Certifying the spin gap of a C₁₂H₈ hydrocarbon with three pentagons in the Hubbard model

The molecule is C₁₂H₈, with the SMILES C=C1C=C2C=CC3=CC(=C)C1=C23. Its 12 carbons, numbered in that order, have one π orbital each, and the 14 bonds are 1–2–…–10, 11–12, 2–11, 4–12, 7–12 and 9–11. The Hamiltonian is H = −t Σ hᵢⱼ + U Σ nᵢ↑nᵢ↓, where hᵢⱼ = Σσ (c†ᵢσ cⱼσ + h.c.) hops along a bond. Here t = 1 and U = 2, so energies are in units of t.

For 12 π electrons in this finite lattice model, E(S) is the lowest energy with total spin S. Which spin lies lowest, and by how much?

Bounds are rounded outwards (lower ones down, upper ones up). Gaps and ratios come from the rounded numbers.

The Hückel levels are −2.5722, −1.6984, −1.6825, −0.8308, −0.7516, −0.3580, 0.1944, 0.2846, 1.3097, 1.9190, 2.0330 and 2.1529, so 12 free electrons close a shell below a gap of 0.5524. Atom by atom, the frontier orbitals are (0.06, 0.02, −0.50, −0.20, 0.31, 0.31, −0.20, −0.50, 0.02, 0.06, 0.44, 0.11) at −0.3580 and (0.56, −0.11, −0.19, 0.15, −0.12, −0.12, 0.15, −0.19, −0.11, 0.56, −0.35, 0.29) at 0.1944. The odd ring on atoms 2, 3, 4, 11 and 12 puts the graph outside Lieb's theorem. The table has the first four of the seven possible spins.

S | multiplets | free electrons | E(S) ≤ (Lanczos vector)
0 | 226,512 | −15.79 | −10.612
1 | 382,239 | −15.23 | −10.268
2 | 196,625 | −14.20 | −9.704
3 | 44,044 | −12.06 | −8.192

The trial states suggest Δ = E(1) − E(0) ≈ 0.344, but a positive lower bound on Δ needs a lower bound on E(1) above −10.612. We minimize ⟨H⟩ over moments for which ⟨A†B⟩ is a positive semidefinite matrix, and verify the dual solution in interval arithmetic. The sector enters as ⟨A†Z⟩ = 0 for Z = Σnᵢ − 12 and the total Sᶻ − S and S⁺, which annihilate a multiplet's top state. Moments are averaged over the symmetry (1↔10, 2↔9, 3↔8, 4↔7, 5↔6). Rung 0 draws A and B from 1, cᵢσ, nᵢ, nᵢ↑nᵢ↓, cᵢ↑cᵢ↓ and the spins Sᵢ, and each later rung adds a family, all together with adjoints, spin-rotated images and i ↔ j.

rung | added | moments | seconds | E(0) ≥ | E(1) ≥ | Δ ≥ | Δ ≤
0 | – | 261 and 474 | 0.6 | −15.557 | −15.120 | −4.508 | 5.289
1 | nᵢ↓cᵢ↑ on the 12 atoms | 364 and 680 | 0.8 | −11.382 | −11.096 | −0.484 | 1.114
2 | Sᶻᵢcⱼ↑ + S⁻ᵢcⱼ↓ on the 14 bonds | 822 and 1628 | 5.3 | −10.939 | −10.691 | −0.079 | 0.671
3 | c†ⱼ↓cᵢ↑cᵢ↓ on the 14 bonds | 1556 and 3138 | 24 | −10.923 | −10.673 | −0.061 | 0.655
4 | c†ᵢσ cⱼσ′ and cᵢσ cⱼσ′ on the 14 bonds | 2015 and 4386 | 50 | −10.883 | −10.642 | −0.030 | 0.615

No rung proves Δ > 0: the last leaves 0.374 between the bounds on E(1), which is 1.1 times the expected gap. The differences of each rung's two lower bounds, 0.286, 0.248, 0.250 and 0.241 from rung 1 on, are only estimates. At rung 2, a rotation-invariant mixture with only ⟨S²⟩ ≥ 2 has 822 moments and gives E(1) ≥ −10.953, a loss of 0.262. Keeping Sᶻ = 1 but dropping the condition on S⁺ gives −10.698, a loss of 0.007.

Some uncertified moments at rung 4, beside the symmetry-averaged trial states', are:

moment | S = 0, optimum | S = 0, trial | S = 1, optimum | S = 1, trial
⟨Sᶻ₁⟩ | 0.000 | 0.000 | 0.176 | 0.215
⟨Sᶻ₂⟩ | 0.000 | 0.000 | −0.021 | −0.054
⟨Sᶻ₃⟩ | 0.000 | 0.000 | 0.165 | 0.190
⟨Sᶻ₄⟩ | 0.000 | 0.000 | 0.023 | −0.010
⟨Sᶻ₅⟩ | 0.000 | 0.000 | 0.068 | 0.019
⟨Sᶻ₁₁⟩ | 0.000 | 0.000 | 0.135 | 0.227
⟨Sᶻ₁₂⟩ | 0.000 | 0.000 | 0.043 | 0.055
⟨h₁₂⟩ | 1.412 | 1.506 | 1.261 | 1.297
⟨h₂₃⟩ | 0.876 | 0.810 | 0.976 | 0.930
⟨h₂,₁₁⟩ | 0.790 | 0.726 | 0.854 | 0.873
⟨h₃₄⟩ | 1.238 | 1.363 | 1.036 | 1.085
⟨h₄₅⟩ | 0.931 | 0.864 | 0.987 | 0.825
⟨h₄,₁₂⟩ | 0.827 | 0.748 | 0.933 | 1.053
⟨h₅₆⟩ | 1.359 | 1.446 | 1.225 | 1.470
⟨h₁₁,₁₂⟩ | 1.201 | 1.345 | 0.996 | 0.773
electrons per orbital at −0.7516 | 1.853 | 1.873 | 1.790 | 1.866
electrons per orbital at −0.3580 | 1.602 | 1.854 | 1.143 | 1.061
electrons per orbital at 0.1944 | 0.402 | 0.170 | 0.744 | 0.991
electrons per orbital at 0.2846 | 0.233 | 0.173 | 0.451 | 0.169

For other values of U the first rungs give these lower bounds on Δ.

U | E(0) ≤ | E(1) ≤ | difference | rung 1 | rung 2
1 | −12.959 | −12.540 | 0.419 | 0.082 | 0.240
4 | −7.288 | −7.043 | 0.245 | −1.210 | −0.456
8 | −4.158 | −4.023 | 0.135 | −1.347 | −0.477
16 | −2.162 | −2.092 | 0.070 | −0.912 | −0.266